Bounds on BeLiH⁶⁺ (equilateral triangle, R = 1 bohr) carried over from other molecules

Two electrons move in the continuum around fixed nuclei: Be, Li and H form an equilateral triangle of side R, where R = 1. In atomic units Ĥ = h₁ + h₂ + 1/r₁₂, with h = −∇²/2 − 4/r_Be − 3/r_Li − 1/r_H. Energies omit the nuclear repulsion, 3/1 + 4/1 + 12/1 = 19. The point group is Cs, with Be at (0.45, 0, 0), Li at (−0.52, 0.24, 0) and H at (−0.24, −0.72, 0). How well do certified results for other charges and sizes bound the energy E of its lowest singlet and triplet, with no new integral?

Bounds are rounded outwards (lower ones down, upper ones up), with L/κ and its weighted sum rounded down and the cost of missing charge up. Percentages come from the printed numbers.

Let another molecule have the certified lower bound L, and fit on some of these centres when enlarged κ times. Scaling gives κT − ΣZ/r + 1/r₁₂ ≥ L/κ with its charges Z, where T is the kinetic energy. From a library of solved molecules of comparable charge and size, a linear program picks some, with weights w that use no more repulsion than Ĥ has (Σw ≤ 1), and leave a share t = 1 − Σwκ ≥ 0 of T. If charges totalling z are missing once w is rounded down, they and tT are bounded like a hydrogenic atom, which costs z²/t for singlets and 5z²/(8t) for triplets. Then E is at least Σ wL/κ less that cost. Each row names a molecule, its charges and the centres that it is put on, and κ is the first two centres' distance here over that in the molecule (rounded up if irrational).

singlets of diatomics | L | κ | Z at Be | Z at Li | Z at H | L/κ | w
Be₂⁶⁺ (4, 4) on Be, Li | −23.854 | 1/1 = 1 | 4 | 4 | 0 | −23.854 | 0.75
Be₂⁶⁺ (4, 4) on Be, H | −23.854 | 1/1 = 1 | 4 | 0 | 4 | −23.854 | 0.25
weighted sum |  | 1 | 4 | 3 | 1 | −23.8540 | 1

No charge is missing, so E ≥ −23.8540.

singlets of up to three centres | L | κ | Z at Be | Z at Li | Z at H | L/κ | w
LiHe³⁺ (3, 2) on Be, Li | −10.109 | 1/1.5 = 2/3 | 3 | 2 | 0 | −15.164 | 0.126
CB⁹⁺ (6, 5) on Be, Li | −51.191 | 1/0.6 = 5/3 | 6 | 5 | 0 | −30.715 | 0.149
LiHeH⁴⁺ (3, 2, 1) on Be, Li, H | −12.449 | 1/1.25 = 0.8 | 3 | 2 | 1 | −15.562 | 0.172
Li₂He⁶⁺ (3, 3, 2) on Be, Li, H | −15.419 | 1/1.5 = 2/3 | 3 | 3 | 2 | −23.129 | 0.275
BLiH⁷⁺ (5, 3, 1) on Be, Li, H | −32.473 | 1/0.8 = 1.25 | 5 | 3 | 1 | −25.979 | 0.275
weighted sum |  | 59821/60000 | 3.988 | 2.991 | 0.997 | −22.6686 | 0.997

With z = 0.012 + 0.009 + 0.003 and t = 179/60000, E ≥ −22.6686 − 0.1931 = −22.8617. From above, the library's best singlet trial function for this shape, that of LiHeH⁴⁺ (3, 2, 1) on Be, Li, H, with κ = 0.8, has T ≤ 6.830, 1/r₁₂ ≤ 1.407 and Σ1/r ≥ 4.908 at Be, 2.097 at Li and 1.763 at H, so E ≤ 6.830/0.8² + (1.407 − 4·4.908 − 3·2.097 − 1.763)/0.8 ≤ −22.176.

triplets of diatomics | L | κ | Z at Be | Z at Li | Z at H | L/κ | w
Be₂⁶⁺ (4, 4) on Be, Li | −22.842 | 1/1 = 1 | 4 | 4 | 0 | −22.842 | 0.75
Be₂⁶⁺ (4, 4) on Be, H | −22.842 | 1/1 = 1 | 4 | 0 | 4 | −22.842 | 0.25
weighted sum |  | 1 | 4 | 3 | 1 | −22.8420 | 1

No charge is missing, so E ≥ −22.8420.

triplets of up to three centres | L | κ | Z at Be | Z at Li | Z at H | L/κ | w
LiHe³⁺ (3, 2) on Be, Li | −9.062 | 1/1.5 = 2/3 | 3 | 2 | 0 | −13.593 | 0.3
CB⁹⁺ (6, 5) on Be, Li | −46.157 | 1/0.6 = 5/3 | 6 | 5 | 0 | −27.695 | 0.1
Li₂He⁶⁺ (3, 3, 2) on Be, Li, H | −15.049 | 1/1.5 = 2/3 | 3 | 3 | 2 | −22.574 | 0.2
Be₂Li⁹⁺ (4, 4, 3) on Be, Li, H | −32.043 | 1/0.8 = 1.25 | 4 | 4 | 3 | −25.635 | 0.1
BLiH⁷⁺ (5, 3, 1) on Be, Li, H | −27.623 | 1/0.8 = 1.25 | 5 | 3 | 1 | −22.099 | 0.3
weighted sum |  | 1 | 4 | 3 | 1 | −20.5554 | 1

No charge is missing, so E ≥ −20.5554. From above, the library's best triplet trial function for this shape, that of BLiH⁷⁺ (5, 3, 1) on Be, Li, H, with κ = 1.25, has T ≤ 19.759, 1/r₁₂ ≤ 1.243 and Σ1/r ≥ 6.463 at Be, 4.564 at Li and 2.612 at H, so E ≤ 19.759/1.25² + (1.243 − 4·6.463 − 3·4.564 − 2.612)/1.25 ≤ −20.084.

Solving this system directly shows the losses. In brackets is each bound's distance from the direct upper bound, relative to the ionization energy (the ion's ground energy, from a separate trial function, less this level's upper bound: −12.200 + 22.299 = 10.099 for ¹A′, −12.200 + 20.238 = 8.038 for ³A′):

spin | direct enclosure | direct, without electron repulsion | carried lower bounds | carried upper bound
singlet | [−22.299406, −22.299246] | −24.414 (21%) | −23.8540 (15%), −22.8617 (5.6%) | −22.176 (1.2%)
triplet | [−20.238177, −20.238044] | −21.270 (13%) | −22.8420 (32%), −20.5554 (3.9%) | −20.084 (1.9%)

The carried bounds alone put the triplet at least 1.6206 above the singlet.